CH⁶⁺ at a bond length of 0.3: a two-sided bound from Temple's inequality, and the terms that raise the lower bound

An electron moves around two fixed nuclei on the z axis: A, of charge 6, at z = −0.15, and B, of charge 1, at z = 0.15. Its distances are a from A and b from B. E is the ground-state energy. In atomic units, without the constant Coulomb energy between A and B,
  H = −∇²/2 + V, with V = −6/a − 1/b.
The task is to bound E from both sides, without a basis set. Proved bounds are rounded outwards at each step, starting from unrounded values. The window and the final percentages come from the printed energies, and a number after “at most” is rounded up.

Use the prolate spheroidal coordinates λ = 10(a + b)/3 and μ = 10(a − b)/3, and let p = λ² − μ², so that λ ≥ 1, −1 ≤ μ ≤ 1 and V = 100μ/(3p) − 140λ/(3p). The lowest state is unique and has no nodes, so it is a function of λ and μ. With Δ = ∇²,
  |∇λ|² = 400(λ² − 1)/(9p), |∇μ|² = 400(1 − μ²)/(9p), ∇λ·∇μ = 0, Δλ = 800λ/(9p), Δμ = −800μ/(9p).

Let E₁ be the next level among states of this form, or the start of their continuum if there is none. On these states (H − E)(H − E₁) ≥ 0, as no level lies between. For a trial state with mean ⟨H⟩ < E₁ and variance σ² = ⟨H²⟩ − ⟨H⟩², that gives
  ⟨H⟩ − σ²/(E₁ − ⟨H⟩) ≤ E ≤ ⟨H⟩ (Temple's inequality).
E₁ may be replaced by a proved lower bound that is still above ⟨H⟩, but not by a variational estimate, which is too high. So first bound E₁ from below.

Give the nuclei shares κ₁ and κ₂ of the kinetic energy, with κ₁ + κ₂ = 1. The two parts are hydrogen-like, with levels −18/(κ₁n²) and −1/(2κ₂n²) for n ≥ 1. At the best split, these add up to −(6/n₁ + 1/n₂)²/2. By Weyl's inequality, n₁ = n₂ = 1 bounds the lowest level, and n₁ = 2, n₂ = 1 the second. This proves E₁ ≥ −8.

That argument ignores how much the two nuclei's lowest orbitals overlap. The Birman–Schwinger principle uses it. Let T = (k² − ∇²)/2. The eigenvalues of T⁻¹(1/a) are 1/(kn) for n ≥ 1, and the largest belongs to the Sturmian exp(−ka). So in the inner product ⟨f|T|g⟩,
  kT⁻¹(6/a + 1/b) ≤ 7/2 + (6Π₁ + Π₂)/2,
where Π₁ and Π₂ project on the two nuclei's Sturmians. Their overlap is O = (1 + w) exp(−w), with w = 0.3k, so the second largest eigenvalue of 6Π₁ + Π₂ is Λ = 3.5 − √(6.25 + 6O²). At most one level lies below −k²/2 if 7/2 + Λ/2 ≤ k. Iterate, working from unrounded values and rounding k up:
  k | O | Λ | 7/2 + Λ/2
  4 | 0.6626 | 0.5193 | 3.7597
  3.76 | 0.6888 | 0.4839 | 3.7420
  3.75 | 0.6899 | 0.4824 | 3.7412
The condition holds at k = 3.75, which proves E₁ ≥ −7.1.

The better of these is E₁ ≥ −7.1. Now take ψ = P exp(−S). For any function g,
  H(g exp(−S)) = (Wg + ∇S·∇g − Δg/2) exp(−S), with W = V + ΔS/2 − |∇S|²/2.
The variance is the mean square of Hψ/ψ − ⟨H⟩, the deviation of the local energy. Each round shows how much of it lies in a few regions, but chooses its term by scanning a fixed list of 18 terms for P and 3 for S. A constant in a denominator is tried at two values, and the better is used. Terms are ranked by the lower bound that they give. The best term, one of the next four, the one with the lowest ⟨H⟩ and a few drawn at random are shortlisted and optimized more thoroughly, and the best of them is kept. A large variational calculation, which is no part of the proof, is done first to set the regions and the constants, to measure gains and to judge when to stop.
The tables below are only computed. Those of the shortlists use unrounded values, and leave out near-ties with the best. For each state that is kept, P is optimized again after S is rounded, and ⟨H⟩ and σ² are enclosed by quadrature with rigorous error bounds.

Start with S = 0.95λ + 0.84μ and P = 1. The local energy is
  W = −361(λ² − 1)/(18p) − 15.68(1 − μ²)/p − 40λ/(9p) − 4μ/p,
so its mean and variance follow from those of its terms, which are shown rounded:
  term | mean | covariances with the terms so far
  (λ² − 1)/p | 0.738965 | 0.05602
  (1 − μ²)/p | 0.261035 | −0.05602, 0.05602
  λ/p | 0.702017 | −0.0547, 0.0547, 0.2384
  μ/p | −0.219269 | 0.0146, −0.0146, −0.1860, 0.2232
Then ⟨H⟩ ≈ −21.15638 and σ² ≤ 1.13. Temple's correction is at most 1.13/14.0 ≤ 0.0808, which proves −21.2372 ≤ E ≤ −21.1563.

Round 1. Of five regions, which may overlap, those with the most variance are:
  region | probability | share of σ² | mean deviation there
  a < 0.08 | 8% | 8% | 0.2
  b < 0.2 | 9% | 78% | −1.2
  μ > 0.4 | 6% | 76% | −2.1
With S = αλ + βμ, some shortlisted terms for P have these values of ∇S·∇g − Δg/2:
  g = μ²: (400(3μ² − 1) + 800β(μ − μ³))/(9p)
  g = μ²/λ: (−400/λ + 400μ²/λ³ + 400αμ²/λ² + 800βμ/λ + 1200μ²/λ − 400αμ² − 800βμ³/λ)/(9p)
  g = 1/λ²: (1200/λ⁴ + 800α/λ³ − 400/λ² − 800α/λ)/(9p)
  g = λμ²: (400λ(2μ² − 1) + 800βλ(μ − μ³) + 400αμ²(λ² − 1))/(9p)
With all the parameters optimized again for each shortlisted term:
  term | its coefficient | ⟨H⟩ | σ² | lower bound
  μ² in P | 0.047 | −21.16662 | 0.128 | −21.1757
  μ²/λ in P | 0.037 | −21.16030 | 0.442 | −21.1917
  1/λ² in P | no gain (meaning under about 1% of what is left to gain)
  λμ² in P | 0.034 | −21.16345 | 0.369 | −21.1897
  μ² in S | −0.045 | −21.16659 | 0.134 | −21.1762
Keep μ² in P. Rounded, S = 0.942λ + 0.78μ and P = 1 + 0.046μ².
Then ⟨H⟩ ≈ −21.166641 and σ² ≤ 0.129. Temple's correction is at most 0.129/14.0 ≤ 0.00922, which proves −21.17587 ≤ E ≤ −21.16664.

Round 2. Of five regions, which may overlap, those with the most variance are:
  region | probability | share of σ² | mean deviation there
  b < 0.2 | 10% | 44% | 0.20
  λ > 3.29 | 9% | 16% | 0.47
  μ > 0.4 | 7% | 34% | −0.01
With S = αλ + βμ, some shortlisted terms for P have these values of ∇S·∇g − Δg/2:
  g = λ²: (400(1 − 3λ²) + 800α(λ³ − λ))/(9p)
  g = λ: (400α(λ² − 1) − 400λ)/(9p)
  g = 1/(5 + λ): (400α(1 − λ²)/(5 + λ)² + 400λ/(5 + λ)² + 400(1 − λ²)/(5 + λ)³)/(9p)
  g = μ³: (1200(2μ³ − μ) + 1200β(μ² − μ⁴))/(9p)
  g = μ: (400β(1 − μ²) + 400μ)/(9p)
With all the parameters optimized again for each shortlisted term:
  term | its coefficient | ⟨H⟩ | σ² | lower bound
  μ³ in S | −0.011 | −21.167075 | 0.0516 | −21.17075
  1/λ² in P | −0.0076 | −21.168021 | 0.0905 | −21.17446
  λ² in P | −0.0053 | −21.167723 | 0.0945 | −21.17444
  λ in P | 0.14 | −21.167851 | 0.0921 | −21.17440
  1/(5 + λ) in P | −1.3 | −21.168218 | 0.0837 | −21.17416
  μ³ in P | 0.012 | −21.167055 | 0.0516 | −21.17072
  μ in P | −0.22 | −21.167044 | 0.0491 | −21.17053
Keep μ in P, although 1/(5 + λ) in P gives a lower ⟨H⟩. Rounded, S = 0.942λ + 0.57μ and P = 1 + 0.078μ² − 0.22μ.
Then ⟨H⟩ ≈ −21.167105 and σ² ≤ 0.0483. Temple's correction is at most 0.0483/14.0 ≤ 0.00345, which proves −21.17056 ≤ E ≤ −21.16710.

Round 3. Of five regions, which may overlap, those with the most variance are:
  region | probability | share of σ² | mean deviation there
  a < 0.08 | 7% | 12% | −0.08
  λ > 3.29 | 9% | 42% | 0.47
  μ < −0.94 | 8% | 14% | −0.05
With S = αλ + βμ, some shortlisted terms for P have these values of ∇S·∇g − Δg/2:
  g = μ/λ: (400μ/λ³ + 400αμ/λ² + 400β/λ + 400μ/λ − 400αμ − 400βμ²/λ)/(9p)
  g = λ³: (1200(λ − 2λ³) + 1200α(λ⁴ − λ²))/(9p)
  g = 1/(1 + λ): (400α(1 − λ²)/(1 + λ)² + 400λ/(1 + λ)² + 400(1 − λ²)/(1 + λ)³)/(9p)
With all the parameters optimized again for each shortlisted term:
  term | its coefficient | ⟨H⟩ | σ² | lower bound
  μ/λ in P | 0.0093 | −21.1674597 | 0.0382 | −21.17018
  1/λ² in P | −0.0077 | −21.1684119 | 0.0152 | −21.169489
  λ³ in P | −0.00076 | −21.1681995 | 0.0243 | −21.169925
  1/(1 + λ) in P | −0.094 | −21.1687574 | 0.00748 | −21.169289
  μ³ in P | no gain
Keep 1/(1 + λ) in P. Rounded, S = 0.959λ + 0.57μ and P = 1 + 0.075μ² − 0.208μ − 0.095/(1 + λ).
Then ⟨H⟩ ≈ −21.1687733 and σ² ≤ 0.00731. Temple's correction is at most 0.00731/14.0 ≤ 5.23×10⁻⁴, which proves −21.169297 ≤ E ≤ −21.168773.

Round 4. Of five regions, which may overlap, those with the most variance are:
  region | probability | share of σ² | mean deviation there
  b < 0.2 | 10% | 33% | 0.03
  λ > 3.29 | 8% | 19% | 0.11
  μ > 0.4 | 7% | 33% | 0.15
With S = αλ + βμ, some shortlisted terms for P have these values of ∇S·∇g − Δg/2:
  g = λμ⁴: (1200λ(3μ⁴ − 2μ²) + 1600βλ(μ³ − μ⁵) + 400αμ⁴(λ² − 1))/(9p)
  g = 1/(1 + λ − μ): (400(λ + μ)/(1 + λ − μ)² + 400α(1 − λ²)/(1 + λ − μ)² + 400β(1 − μ²)/(1 + λ − μ)² + 400(μ² − λ²)/(1 + λ − μ)³)/(9p)
  g = μ⁵: (2000(3μ⁵ − 2μ³) + 2000β(μ⁴ − μ⁶))/(9p)
With all the parameters optimized again for each shortlisted term:
  term | its coefficient | ⟨H⟩ | σ² | lower bound
  λμ⁴ in P | 0.0018 | −21.1687919 | 0.00496 | −21.169145
  λ² in P | −0.0026 | −21.1689164 | 0.00386 | −21.169191
  1/(1 + λ − μ) in P | 0.014 | −21.1688924 | 0.00380 | −21.169163
  λμ² in P | 0.0014 | −21.1687850 | 0.00688 | −21.169274
  μ⁵ in P | no gain
  μ³ in P | 0.0055 | −21.1688587 | 0.00538 | −21.169241
Keep λμ⁴ in P, although λ² in P gives a lower ⟨H⟩. Rounded, S = 0.96λ + 0.56μ and P = 1 + 0.075μ² − 0.218μ − 0.097/(1 + λ) + 0.002λμ⁴.
Then ⟨H⟩ ≈ −21.1688138 and σ² ≤ 0.00472. Temple's correction is at most 0.00472/14.0 ≤ 3.38×10⁻⁴, which proves −21.169152 ≤ E ≤ −21.168813.

Round 5. Of five regions, which may overlap, those with the most variance are:
  region | probability | share of σ² | mean deviation there
  b < 0.2 | 10% | 28% | 0.04
  λ > 3.29 | 8% | 24% | 0.10
  μ > 0.4 | 7% | 36% | 0.12
With all the parameters optimized again for each shortlisted term:
  term | its coefficient | ⟨H⟩ | σ² | lower bound
  μ/λ in P | 0.0046 | −21.1689097 | 0.00199 | −21.169051
  λ² in P | −0.0023 | −21.1689355 | 0.00191 | −21.169071
  μ³ in P | 0.0083 | −21.1689134 | 0.00222 | −21.169071
  1/(5 + λ) in P | 0.43 | −21.1688064 | 0.00456 | −21.169131
Keep μ/λ in P, although λ² in P gives a lower ⟨H⟩. Rounded, S = 0.96λ + 0.564μ and P = 1 + 0.0743μ² − 0.221μ − 0.09/(1 + λ) + 0.0017λμ⁴ + 0.0046μ/λ.
Then ⟨H⟩ ≈ −21.1689205 and σ² ≤ 0.00186. Temple's correction is at most 0.00186/14.0 ≤ 1.33×10⁻⁴, which proves −21.169054 ≤ E ≤ −21.168920.

Round 6. Of five regions, which may overlap, those with the most variance are:
  region | probability | share of σ² | mean deviation there
  λ > 3.29 | 8% | 52% | 0.09
  μ < −0.94 | 8% | 14% | 0.020
  μ > 0.4 | 7% | 14% | 0.036
With S = αλ + βμ, some shortlisted terms for P have these values of ∇S·∇g − Δg/2:
  g = 1/λ: (400/λ³ + 400α/λ² − 400α)/(9p)
With all the parameters optimized again for each shortlisted term:
  term | its coefficient | ⟨H⟩ | σ² | lower bound
  λ³ in P | −0.00019 | −21.16896618 | 8.63×10⁻⁴ | −21.1690275
  1/(1 + λ − μ) in P | 0.0053 | −21.16891584 | 0.00179 | −21.1690431
  λ² in P | −0.0015 | −21.16897136 | 7.47×10⁻⁴ | −21.1690245
  1/λ in P | 0.014 | −21.16895987 | 8.31×10⁻⁴ | −21.1690189
Keep 1/λ in P, although λ² in P gives a lower ⟨H⟩. Rounded, S = 0.964λ + 0.564μ and P = 1 + 0.0728μ² − 0.218μ − 0.154/(1 + λ) + 0.0017λμ⁴ + 0.006μ/λ + 0.014/λ.
Then ⟨H⟩ ≈ −21.16896140 and σ² ≤ 8.14×10⁻⁴. Temple's correction is at most 8.14×10⁻⁴/14.0 ≤ 5.82×10⁻⁵, which proves −21.1690197 ≤ E ≤ −21.1689614.
The last table's best bound is within the search's tolerance of the large calculation's E, so stop here.

The window is 5.8×10⁻⁵ wide, at most 2.8×10⁻⁶ of the binding energy below the continuum at 0. The large variational calculation gives E ≈ −21.1689894 and E₁ ≤ −6.2 (computed). So 52% of the window lies below E, and a better bound on E₁ could cut Temple's correction by at most 7%.